Confining the equilibrium size of ¹Ag in two electrons on four charges 2/3 (R × 2R rectangle)

Two electrons move in the continuum around fixed point charges: X(1), X(2), X(3) and X(4) go round a rectangle, whose side X(1)–X(2) is R and whose side X(2)–X(3) is 2R. In atomic units Ĥ = h₁ + h₂ + 1/r₁₂ + C/R, with h = −∇²/2 − (2/3)/r_X(1) − (2/3)/r_X(2) − (2/3)/r_X(3) − (2/3)/r_X(4). Here C/R is the centres' exact repulsion, so C is 2·(4/9)/1 + 2·(4/9)/2 + 2·(4/9)/2.236 ≈ 1.731. The point group is D2h, with X(1) at (−1.00, −0.50, 0)R, X(2) at (−1.00, 0.50, 0)R, X(3) at (1.00, 0.50, 0)R and X(4) at (1.00, −0.50, 0)R. E(R) is the lowest level in ¹Ag (totally symmetric). Where is its minimum, with the shape held fixed?

Bounds are rounded outwards (lower ones down, upper ones up), C is rounded down in the bound for small R, and each chord's constant term comes from its rounded slope. Gaps and percentages come from the printed numbers, and the gaps are rounded up.

At each size, h is replaced by certified lower bounds on its levels, and 1/r₁₂ by the smaller (Q r₁₂ Q)⁻¹ on a set Q of orbital pairs. That is Bazley's lower bound on E, and it also gives a ρ below the next level. A normalized ψ of K correlated Gaussians gives the upper bound λ, with residual r = (Ĥ − λ)ψ. For a shift c that makes Ĥ + c positive, (Ĥ − E)(Ĥ − ρ)/(Ĥ + c) ≥ 0. This weighted form of Temple's inequality puts E within the gap μ(ρ + c)/(ρ − λ) of λ, for a certified μ ≥ ⟨r|(Ĥ + c)⁻¹|r⟩, rounded up far enough to cover the rounding of λ. An uncertified scan with a small basis locates the well and guides the choice of sizes. At R = 1.53, where ρ = −0.326 and c = 2.039:

K | λ | weighted gap
8 | −0.7354 | 0.00460·1.713/0.4094 ≤ 0.0193
16 | −0.73709 | 0.000920·1.713/0.41109 ≤ 0.00384
32 | −0.737391 | 0.000131·1.713/0.411391 ≤ 0.000546
64 | −0.7374344 | 1.28×10⁻⁵·1.713/0.4114344 ≤ 0.0000533
128 | −0.73743846 | 1.26×10⁻⁶·1.713/0.41143846 ≤ 0.00000525
256 | −0.737438830 | 1.92×10⁻⁷·1.713/0.411438830 ≤ 0.000000800

The well's lowest upper bound is U = −0.737438830, at R = 1.53. Other sizes, each with its own c, can do with fewer Gaussians where they lie well above that:

R | Bazley | ρ | K | λ | weighted gap | best lower bound L | seconds
0.6 | −0.2969 | 0.602 | 8 | −0.2636 | 0.00375·3.818/0.8656 ≤ 0.0166 | −0.2802 | 7.6
1.15 | −0.7251 | −0.135 | 16 | −0.71100 | 0.000724·2.4/0.57600 ≤ 0.00302 | −0.71402 | 7.7
1.41 | −0.7451 | −0.274 | 64 | −0.7355868 | 1.26×10⁻⁵·1.829/0.4615868 ≤ 0.0000500 | −0.7356368 | 14
1.495 | −0.7455 | −0.311 | 128 | −0.73728100 | 1.59×10⁻⁶·1.742/0.42628100 ≤ 0.00000650 | −0.73728750 | 45
1.521 | −0.7453 | −0.323 | 256 | −0.737424443 | 1.75×10⁻⁷·1.71/0.414424443 ≤ 0.000000723 | −0.737425166 | 140
1.528 | −0.7453 | −0.325 | 256 | −0.73743711 | 2.56×10⁻⁷·1.733/0.41243711 ≤ 0.00000108 | −0.73743819 | 110
1.53 | −0.7454 | −0.326 | 256 | −0.737438830 | 1.92×10⁻⁷·1.713/0.411438830 ≤ 0.000000800 | −0.737439630 | 110
1.538 | −0.7454 | −0.329 | 256 | −0.73743725 | 2.50×10⁻⁷·1.696/0.40843725 ≤ 0.00000104 | −0.73743829 | 130
1.545 | −0.7451 | −0.332 | 256 | −0.737425127 | 1.91×10⁻⁷·1.718/0.405425127 ≤ 0.000000810 | −0.737425937 | 130
1.57 | −0.7446 | −0.342 | 128 | −0.73730328 | 1.41×10⁻⁶·1.666/0.39530328 ≤ 0.00000595 | −0.73730923 | 30
1.65 | −0.7436 | −0.370 | 64 | −0.7361946 | 1.32×10⁻⁵·1.611/0.3661946 ≤ 0.0000581 | −0.7362527 | 10
1.9 | −0.7330 | −0.432 | 32 | −0.728043 | 0.000145·1.468/0.296043 ≤ 0.000720 | −0.728763 | 7.4
2.7 | −0.6890 | −0.484 | 8 | −0.6862 | 0.00338·1.285/0.2022 ≤ 0.0215 | −0.6890 | 6.6
5.5 | −0.5720 | −0.461 | 8 | −0.5649 | 0.00212·1.335/0.1039 ≤ 0.0273 | −0.5720 | 13
12 | −0.4808 | −0.476 | 8 | −0.4754 | no bound | −0.4808 | 14

Scaling lengths by R turns R²Ĥ into a kinetic energy plus R times a fixed potential, so R²E is concave and lies above its chords. Between sizes a and b, R²(E − U) is therefore at least its own chord less |U|(R − a)(b − R). Give each size with L > U the reach w = R√((L − U)/|U|), rounded down. By Cauchy–Schwarz, E stays above U between two sizes whose reaches add up to more than the step between them:

R | L − U | w | w + next w, against the step
0.6 | 0.457238830 | 0.472 | 0.676 > 0.55
1.15 | 0.023418830 | 0.204 | 0.2737 > 0.26
1.41 | 0.001802030 | 0.0697 | 0.0911 > 0.085
1.495 | 0.000151330 | 0.0214 | 0.02794 > 0.026
1.521 | 0.000013664 | 0.00654 | 0.00796 > 0.007
1.528 | 0.000000640 | 0.00142 | —
1.53 | −0.000000800 | no reach | —
1.538 | 0.000000540 | 0.00131 | 0.00777 > 0.007
1.545 | 0.000012893 | 0.00646 | 0.02726 > 0.025
1.57 | 0.000129600 | 0.0208 | 0.0869 > 0.08
1.65 | 0.001186130 | 0.0661 | 0.2721 > 0.25
1.9 | 0.008675830 | 0.206 | 0.897 > 0.8
2.7 | 0.048438830 | 0.691 | 3.291 > 2.8
5.5 | 0.165438830 | 2.6 | 9.67 > 6.5
12 | 0.256638830 | 7.07 | —

For small R, uniting the centres and dropping the electrons' repulsion (1s², charge 8/3) gives E ≥ −64/9 + 1.7308/R, which is at least 1.54 up to R = 0.2. Its reach there is 0.351, and 0.823 > 0.4 joins it to R = 0.6. For large R, the lowest level of h is above −0.3317 at R = 12 and never falls on stretching (Lieb and Simon), so from there on E ≥ −0.6634 > U. Over all R, then, E is lowest between R = 1.528 and 1.538 (±0.33%). The chords there, rounded down to R²E ≥ 1.726587864 − 2.256771434R and 1.734692486 − 2.262068573R, keep E above −0.73743964 and −0.73744400, so that minimum is in [−0.73744400, −0.737438830]. The minimum is between 0.292994385 and 0.29299956 below separated centres with one 1s electron on a charge 2/3 and one 1s electron on another charge 2/3 (−2/9 − 2/9 = −4/9), a depth known to ±0.00088%. Other ways of breaking up, or of changing shape, may lie lower. Bazley's bounds alone first exceed U at R = 1.15 and 1.9, going outwards.